Is there a complete gap above band 2 of a rectangular lattice with plane group p2mg?

An atom in the infinite continuum has H = −∇² + V with

V = −cos y − sin x sin y.

The coordinates are the phases bᵢ·r of the cell's reciprocal basis, so ∇² = ∂x² + 2∂y², with energies in units of ħ²b₁²/2m. Reciprocal vectors G = (h, j) have integer entries, and |G|² = h² + 2j². Bound Δ = min E₃(k) − max E₂(k), over the whole Brillouin zone of the primitive cell.

Bounds are rounded outwards (lower ones down, upper ones up), and squared distances are rounded up. Percentages and bounds on Δ come from the printed numbers, unless marked “before rounding” or “by slope”.

Term by term V ≥ −(1×1 + 1×1) = −2, and subdividing the cell proves V ≥ v = −1.42. Treated as separate oscillators (uncertified), the wells give Δ ≈ 1.2.

well at (in units of π) | per primitive cell | V | curvatures κ | quanta √(2κ) | lowest level
(1/2, 1/4) | 2 | −1.41 | 0.707, 2.83 | 1.19, 2.38 | 0.38

Symmetry and time reversal leave 1/4 of the zone, a quadrilateral with corners Γ = (0, 0), X = (1/2, 0), Y = (0, 1/2) and S = (1/2, 1/2), where |k|² ≤ 3/4. Plane waves up to a cutoff give upper bounds. On the rest H(k) ≥ d(G) = (|G| − |k|max)² − 1.42. If every d exceeds 1.9, subtracting Σ V|G⟩⟨G|V/(d − 1.9) over them (Schur) gives a lower matrix, whose levels below 1.9 are lower bounds at every k. Where a coarse search puts the edges, the two matrices give:

G² up to | waves | least d | E₂ at (0, 1/5) | E₃ at Γ
4 | 11 | (√6 − 0.866)² − 1.42 ≈ 1.1 | ≤ 0.623, no lower bound | ≤ 0.776, no lower bound
11 | 27 | (√12 − 0.866)² − 1.42 ≈ 5.3 | [0.5865, 0.5900] | [0.7478, 0.7514]
22 | 51 | (√24 − 0.866)² − 1.42 ≈ 14.8 | [0.588819, 0.588820] | [0.750282, 0.750284]

With 51 waves, the symmetry points and corners show that Δ ≤ 0.751 − 0.581 = 0.17:

k | levels for V = 0 | lower bands, roughly | E₂ | E₃
Γ | 0, 1 (×2) | −0.30 | [0.581, 0.582] | [0.750, 0.751]
X | 1/4 (×2), 9/4 (×6) | −0.06 | [−0.058, −0.057] | [1.762, 1.763]
Y | 1/2 (×2), 3/2 (×4) | −0.14 | [0.539, 0.540] | [0.922, 0.923]
S | 3/4 (×4) | 0.09 | [0.092, 0.093] | [1.147, 1.148]

In between, use that H(k) − |k|² is affine in k. Cut the domain into six cells and freeze the two lowest states of each centre. Their top Ritz value is at least E₂ and convex in k, so the corners prove E₂ ≤ 0.681:

corners | top Ritz value there
Γ, (0, 1/4), (1/4, 1/4) | 0.665, 0.664, 0.333
Γ, X, (1/4, 1/4) | 0.663, −0.035, 0.333
(0, 1/4), Y, (1/4, 1/4) | 0.637, 0.681, 0.415
(1/4, 1/4), Y, (1/4, 1/2) | 0.429, 0.670, 0.383
(1/4, 1/4), (1/4, 1/2), S | 0.372, 0.385, 0.148
(1/4, 1/4), X, S | 0.303, 0.036, 0.265

For E₃, cut the domain afresh, and in each cell add to the lower matrix a large multiple of the projector on the centre's two lowest states. That has rank two, so the least eigenvalue μ is still at most E₃. For any point c, μ − |k − c|² is concave in k, so its least value at the corners bounds the whole cell. With rounded entries this gives E₃ ≥ 0.687:

corners | μ there | c | squared distance to c | least difference
Γ, (0, 1/4), (1/4, 1/4) | 0.709, 0.767, 1.104 | (0, 0.07) | 0.010, 0.065, 0.128 | 0.699
Γ, (1/4, 0), (1/4, 1/4) | 0.687, 1.189, 1.116 | Γ | 0, 0.063, 0.188 | 0.687
(0, 1/4), Y, (1/4, 1/4) | 0.791, 0.859, 1.019 | (0, 0.31) | 0.008, 0.073, 0.070 | 0.783
(1/4, 0), X, (1/4, 1/4) | 1.191, 1.756, 1.108 | (0.25, 0.21) | 0.089, 0.151, 0.004 | 1.102
(1/4, 1/4), Y, S | 1.080, 0.778, 1.066 | Y | 0.188, 0, 0.250 | 0.778
(1/4, 1/4), X, S | 1.122, 1.731, 0.989 | (0.46, 0.46) | 0.133, 0.425, 0.005 | 0.984

Conversely, E₂ ≥ 0.5888195 at about (0, 0.201), found by the bisection below, and E₃ ≤ 0.7502831 at Γ, so Δ ≤ 0.1614636. The slack is the distance to that, as a share of its size. Now bisect the worst cell repeatedly, each half keeping its parent's bound if that is better. Here the corner values and distances aren't rounded. For comparison, the last column uses only that √(E + 1.42) has slope at most 1 in k, with at least as many cells.

cells | max E₂ ≤ | min E₃ ≥ | Δ ≥ | slack | time | Δ ≥, by slope
2 + 2 | 0.853 | 0.591 | −0.262 | 262% | 12 ms | −2.361
6 + 6 | 0.681 | 0.687 | 0.006 | 96% | 45 ms | −1.061
24 + 24 | 0.617 | 0.747 | 0.130 | 19% | 0.2 s | −0.332
100 + 100 | 0.58926 | 0.75028 | 0.16102 | 0.27% | 0.8 s | 0.020
400 + 100 | 0.5888204 | 0.7502823 | 0.1614619 | 0.0011% | 1.9 s | 0.125

So 0.1614619 ≤ Δ ≤ 0.1614636, and the gap is complete. Before rounding, the cutoff's uncertainty in the two levels behind the upper bound makes up 87% of this interval. Discarding the cells whose bounds rule them out puts the maximum within 0.009 of (0, 0.201) and the minimum within 0.0035 of Γ, up to symmetry, so the gap is indirect. The symmetry points and corners alone overestimate Δ by at least 0.75 − 0.582 − 0.1615 = 0.0065. The oscillator estimate is about 7.4 times the gap.

The same proof at other depths gives:

V scaled by | max E₂ | min E₃ | Δ
0.25 | [1.032, 1.033] | [0.818, 0.819] | [−0.215, −0.213]
0.5 | [0.909, 0.910] | [0.890, 0.891] | [−0.020, −0.018]
0.75 | [0.759, 0.761] | [0.853, 0.855] | [0.092, 0.096]
1 | [0.5888195, 0.5888204] | [0.7502823, 0.7502831] | [0.1614619, 0.1614636]

The gap opens between 0.5 and 0.75 times this depth.